Low levels of a sum of two powers, bounded by tangent power laws

In the continuum in three dimensions, H = −∇² + V(r) (ħ = 1, mass ½), with V(r) = r^(5/2) + r. A level (n,ℓ) has n radial nodes and angular momentum ℓ. Bound (0,0), (0,1), (1,0), (2,0), (1,2), (0,4), (2,1), (1,3) and (3,0), with errors relative to each level's kinetic energy.

Bounds are rounded outwards (lower ones down, upper ones up). Errors and gaps come from the printed numbers.

Here V′ = 1 + 2.5r^(3/2) is positive, and V″ = 3.75√r. If V is a convex function of h(r), each tangent c + a h lies below V and bounds every level from below, by min–max. Concavity gives upper bounds. Any contact radius t is valid. The tables round the best t, and give the tangent's a and c, the level in the potential a h, and the bound that results. Errors are measured from the middle of the node count's intervals, in the last table.

For h = −1/r, rV″ + 2V′ = 2 + 8.75r^(3/2) is positive, so V is convex in h. Then a = t² + 2.5t^(7/2) and c = 2t + 3.5t^(5/2). The Coulomb levels give E ≥ c − 0.25a²/N², with N = n + ℓ + 1. This is best where t³V′ = t³ + 2.5t^(9/2) equals 2N².
level | N | t | a | c | level of a h | lower | error
(0,0) | 1 | 0.87 | 2.2924 | 4.211 | −1.314 | 2.89 | 67%
(0,1) | 2 | 1.22 | 6.503 | 8.194 | −2.643 | 5.55 | 41%
(1,0) | 2 | 1.22 | 6.503 | 8.194 | −2.643 | 5.55 | 85%
(2,0) | 3 | 1.48 | 12.05 | 12.287 | −4.033 | 8.25 | 90%
(1,2) | 4 | 1.7 | 18.904 | 16.588 | −5.584 | 11.00 | 56%
(0,4) | 5 | 1.88 | 26.311 | 20.721 | −6.923 | 13.79 | 19%
(2,1) | 4 | 1.7 | 18.904 | 16.588 | −5.584 | 11.00 | 77%
(1,3) | 5 | 1.88 | 26.311 | 20.721 | −6.923 | 13.79 | 48%
(3,0) | 4 | 1.7 | 18.90 | 16.59 | −5.58 | 11.0 | 93%

For h = r, V″ = 3.75√r is positive, so V is convex in h. Then a = 1 + 2.5t^(3/2) and c = −1.5t^(5/2). By scaling, E ≥ c + ε a^(2/3), where ε is a node-count bound for −∇² + r.
level | ε | t | a | c | level of a h | lower | error
(0,0) | 2.3381 | 1.02 | 3.575 | −1.576 | 5.467 | 3.89 | 17%
(0,1) | 3.3612 | 1.33 | 4.8346 | −3.060 | 9.610 | 6.55 | 12%
(1,0) | 4.0879 | 1.52 | 5.6850 | −4.273 | 13.021 | 8.74 | 21%
(2,0) | 5.5205 | 1.88 | 7.4443 | −7.269 | 21.047 | 13.77 | 22%
(1,2) | 5.6297 | 1.91 | 7.5992 | −7.563 | 21.760 | 14.19 | 16%
(0,4) | 5.7944 | 1.95 | 7.8076 | −7.965 | 22.804 | 14.83 | 6.2%
(2,1) | 6.2076 | 2 | 8.0711 | −8.485 | 24.977 | 16.49 | 20%
(1,3) | 6.3321 | 2.1 | 8.60797 | −9.5860 | 26.5959 | 17.00 | 14%
(3,0) | 6.7867 | 2.2 | 9.158 | −10.77 | 29.71 | 18.9 | 22%

For h = r³, rV″ − 2V′ = −2 − 1.25r^(3/2) is negative, so V is concave in h. Then a = (2/t² + 5/√t)/6 and c = 2t/3 + t^(5/2)/6. By scaling, E ≤ c + ε a^(2/5), where ε is a node-count bound for −∇² + r³.
level | ε | t | a | c | level of a h | upper | error
(0,0) | 3.4506 | 1.1 | 1.070 | 0.9448 | 3.5453 | 4.50 | 13%
(0,1) | 6.1919 | 1.39 | 0.87935 | 1.306 | 5.882 | 7.19 | 6.8%
(1,0) | 9.5221 | 1.64 | 0.7747 | 1.667 | 8.598 | 10.27 | 10%
(2,0) | 16.37 | 2 | 0.67259 | 2.276 | 13.968 | 16.25 | 9.3%
(1,2) | 16.098 | 2 | 0.67259 | 2.276 | 13.736 | 16.02 | 7.1%
(0,4) | 15.536 | 1.99 | 0.67491 | 2.258 | 13.275 | 15.54 | 2.9%
(2,1) | 19.918 | 2.2 | 0.63070 | 2.663 | 16.564 | 19.23 | 8.4%
(1,3) | 19.536 | 2.2 | 0.63070 | 2.663 | 16.247 | 18.91 | 6.0%
(3,0) | 23.746 | 2.3 | 0.61250 | 2.870 | 19.518 | 22.39 | 8.7%

A validated node count gives the true levels. They are shown with the gap between the best bounds above, the uncertified kinetic energy and mean radius, and the local power 1 + rV″/V′ there:
level | E between | envelope gap | ⟨T⟩ | ⟨r⟩ | power
(0,0) | 4.243 and 4.244 | 30% | 2.03 | 0.970 | 2.06
(0,1) | 6.954 and 6.955 | 19% | 3.44 | 1.28 | 2.18
(1,0) | 9.757 and 9.758 | 31% | 4.95 | 1.42 | 2.21
(2,0) | 15.500 and 15.501 | 31% | 8.03 | 1.75 | 2.28
(1,2) | 15.454 and 15.455 | 23% | 7.98 | 1.82 | 2.29
(0,4) | 15.314 and 15.315 | 9.0% | 7.87 | 1.92 | 2.30
(2,1) | 18.427 and 18.428 | 29% | 9.60 | 1.91 | 2.30
(1,3) | 18.340 and 18.341 | 20% | 9.53 | 1.99 | 2.31
(3,0) | 21.413 and 21.414 | 31% | 11.2 | 2.01 | 2.32

Of the eight steps between these levels in order of energy, the envelopes prove (0,0) < (0,1), (0,1) < (1,0), (1,0) < (0,4) and (2,0) < (1,3). Convexity in −1/r itself (Baumgartner–Grosse–Martin) puts (1,0) above (0,1), (2,1) above (1,2), (1,3) above (0,4) and (3,0) above (2,1), in fact by 2.8, 3.0, 3.0 and 3.0.